Four estimates tested against bounds for Rydberg atoms with blockade on a graph of six sites and eight bonds

The bonds ⟨ij⟩ are 1–2, 2–3, 2–4, 3–4, 3–5, 3–6, 4–5, 4–6. Each atom is 0 or 1 (excited, at energy δ), and bonded atoms are never both excited. Each allowed flip has amplitude −g. On which side of the lowest eigenvalue E₀ do the usual estimates from three moments of a state φ fall?
  (a) g = 3; δ = 4; φ is spread over all configurations
  (b) g = 1; δ = −6; φ is spread over all configurations

Bounds are rounded outwards (lower ones down, upper ones up), while estimates and Ritz values are rounded to the nearest. Percentages come from the rounded numbers as printed.

(a) No off-diagonal element is positive, so by Perron–Frobenius some ground state is nonnegative and has every symmetry. Up to the site permutations (3 4) and (5 6), the amplitudes (with their weights) are ψ₁ on 000000 (1), ψ₂ on 100000 (1), ψ₃ on 010000 (1), ψ₄ on 001000 (2), ψ₅ on 000010 (2), ψ₆ on 101000 (2), ψ₇ on 100010 (2), ψ₈ on 010010 (2), ψ₉ on 000011 (1), ψ₁₀ on 100011 (1), ψ₁₁ on 010011 (1). The weight w counts the configurations that share an amplitude. H is symmetric for the squared norm Σ wψ², and ⟨H⟩ = Σ wψ(Hψ)/Σ wψ². On the amplitudes, H acts as
  (Hψ)₁ = −3ψ₂ − 3ψ₃ − 6ψ₄ − 6ψ₅
  (Hψ)₂ = −3ψ₁ + 4ψ₂ − 6ψ₆ − 6ψ₇
  (Hψ)₃ = −3ψ₁ + 4ψ₃ − 6ψ₈
  (Hψ)₄ = −3ψ₁ + 4ψ₄ − 3ψ₆
  (Hψ)₅ = −3ψ₁ + 4ψ₅ − 3ψ₇ − 3ψ₈ − 3ψ₉
  (Hψ)₆ = −3ψ₂ − 3ψ₄ + 8ψ₆
  (Hψ)₇ = −3ψ₂ − 3ψ₅ + 8ψ₇ − 3ψ₁₀
  (Hψ)₈ = −3ψ₃ − 3ψ₅ + 8ψ₈ − 3ψ₁₁
  (Hψ)₉ = −6ψ₅ + 8ψ₉ − 3ψ₁₀ − 3ψ₁₁
  (Hψ)₁₀ = −6ψ₇ − 3ψ₉ + 12ψ₁₀
  (Hψ)₁₁ = −6ψ₈ − 3ψ₉ + 12ψ₁₁

φ = (1, 1, 1, 1, 1, 1, 1, 1, 1, 1, 1) has Hφ = (−18, −11, −5, −2, −8, 2, −1, −1, −4, 3, 3) and H²φ = (108, 4, 40, 40, 40, 55, 40, 22, −2, 54, 54). Its means of H, H² and H³ are −52/16, 652/16, −2560/16, so its energy is η = −13/4, with variance σ² = 483/16 and third central moment κ = 5397/32. In the span of φ and Hφ, the Ritz values are η + y ± √(y² + σ²) with y = κ/(2σ²), here −21/46 ± √(66049/8464 + 483/16) ≈ −6.620, 5.707, and φ's squared overlap with the lower state is p = [1 + y/√(y² + σ²)]/2 ≈ 0.727.

For any positive ψ, the lowest level is a weighted average of the entry-by-entry ratios Hψ/ψ, as the overlap of ψ with that nonnegative ground state shows. So the least ratio is a lower bound (Barta), while ⟨H⟩ is an upper bound. ψ = (54, 26, 20, 17, 24, 9, 12, 10, 12, 6, 6) gives Hψ = (−384, −184, −142, −121, −168, −57, −72, −70, −84, −36, −24), with ratios of about −7.11, −7.08, −7.1, −7.12, −7, −6.33, −6, −7, −7, −6, −4. The least gives E₀ ≥ −121/17 ≥ −7.1177, and ⟨H⟩ = (−20736 − 4784 − 2840 − 4114 − 8064 − 1026 − 1728 − 1400 − 1008 − 216 − 144)/(2916 + 676 + 400 + 578 + 1152 + 162 + 288 + 200 + 144 + 36 + 36) ≤ −6.9914.

Hence −7.1177 ≤ E₀ ≤ −6.9914, a gap of 1.8% of the trial energy's depth below the best unsymmetrized configuration (at 0). Numerically (uncertified) E₀ ≈ −7.0007, so the lower bound has 93% of the slack.

Set against that enclosure, the estimates from φ (with the Ritz values and p unrounded) are
  Weinstein, η − σ: −8.744, below E₀
  Temple, η − σ²/(β − η) with the upper Ritz value for β: −6.620, above E₀
  Davidson, which multiplies the lower Ritz value's gain on η by 2 − p: −7.542, below E₀
  connected moments, η − σ⁴/κ: −8.653, below E₀
Temple's formula has returned the lower Ritz value, an upper bound: it needs a β that is at most the second level.

(b) Now
  (Hψ)₁ = −ψ₂ − ψ₃ − 2ψ₄ − 2ψ₅
  (Hψ)₂ = −ψ₁ − 6ψ₂ − 2ψ₆ − 2ψ₇
  (Hψ)₃ = −ψ₁ − 6ψ₃ − 2ψ₈
  (Hψ)₄ = −ψ₁ − 6ψ₄ − ψ₆
  (Hψ)₅ = −ψ₁ − 6ψ₅ − ψ₇ − ψ₈ − ψ₉
  (Hψ)₆ = −ψ₂ − ψ₄ − 12ψ₆
  (Hψ)₇ = −ψ₂ − ψ₅ − 12ψ₇ − ψ₁₀
  (Hψ)₈ = −ψ₃ − ψ₅ − 12ψ₈ − ψ₁₁
  (Hψ)₉ = −2ψ₅ − 12ψ₉ − ψ₁₀ − ψ₁₁
  (Hψ)₁₀ = −2ψ₇ − ψ₉ − 18ψ₁₀
  (Hψ)₁₁ = −2ψ₈ − ψ₉ − 18ψ₁₁

φ = (1, 1, 1, 1, 1, 1, 1, 1, 1, 1, 1) has Hφ = (−6, −11, −9, −8, −10, −14, −15, −15, −16, −21, −21) and H²φ = (56, 130, 90, 68, 112, 187, 222, 220, 254, 424, 424). Its means of H, H² and H³ are −208/16, 2996/16, −46272/16, so η = −13, with σ² = 73/4 and κ = 67/4. The Ritz values are −1831/146 ± √(4489/21316 + 73/4) ≈ −16.838, −8.245, and p ≈ 0.553.

ψ = (1, 2, 2, 1, 3, 1, 9, 9, 17, 53, 53) gives Hψ = (−12, −33, −31, −8, −54, −15, −166, −166, −316, −989, −989), with ratios of about −12, −16.5, −15.5, −8, −18, −15, −18.44, −18.44, −18.59, −18.66, −18.66. The least gives E₀ ≥ −989/53 ≥ −18.6604, and ⟨H⟩ = (−12 − 66 − 62 − 16 − 324 − 30 − 2988 − 2988 − 5372 − 52417 − 52417)/(1 + 4 + 4 + 2 + 18 + 2 + 162 + 162 + 289 + 2809 + 2809) ≤ −18.6349.

Hence −18.6604 ≤ E₀ ≤ −18.6349, a gap of 4.0% of the trial energy's depth below the best unsymmetrized configuration (at −18). Numerically E₀ ≈ −18.6413, so the lower bound has 75% of the slack.

Set against that enclosure, the estimates from φ (with the Ritz values and p unrounded) are
  Weinstein: −17.272, above E₀
  Temple: −16.838, above E₀
  Davidson: −18.552, above E₀
  connected moments: −32.884, below E₀
Weinstein's interval η ± σ always holds some level, but here not the lowest.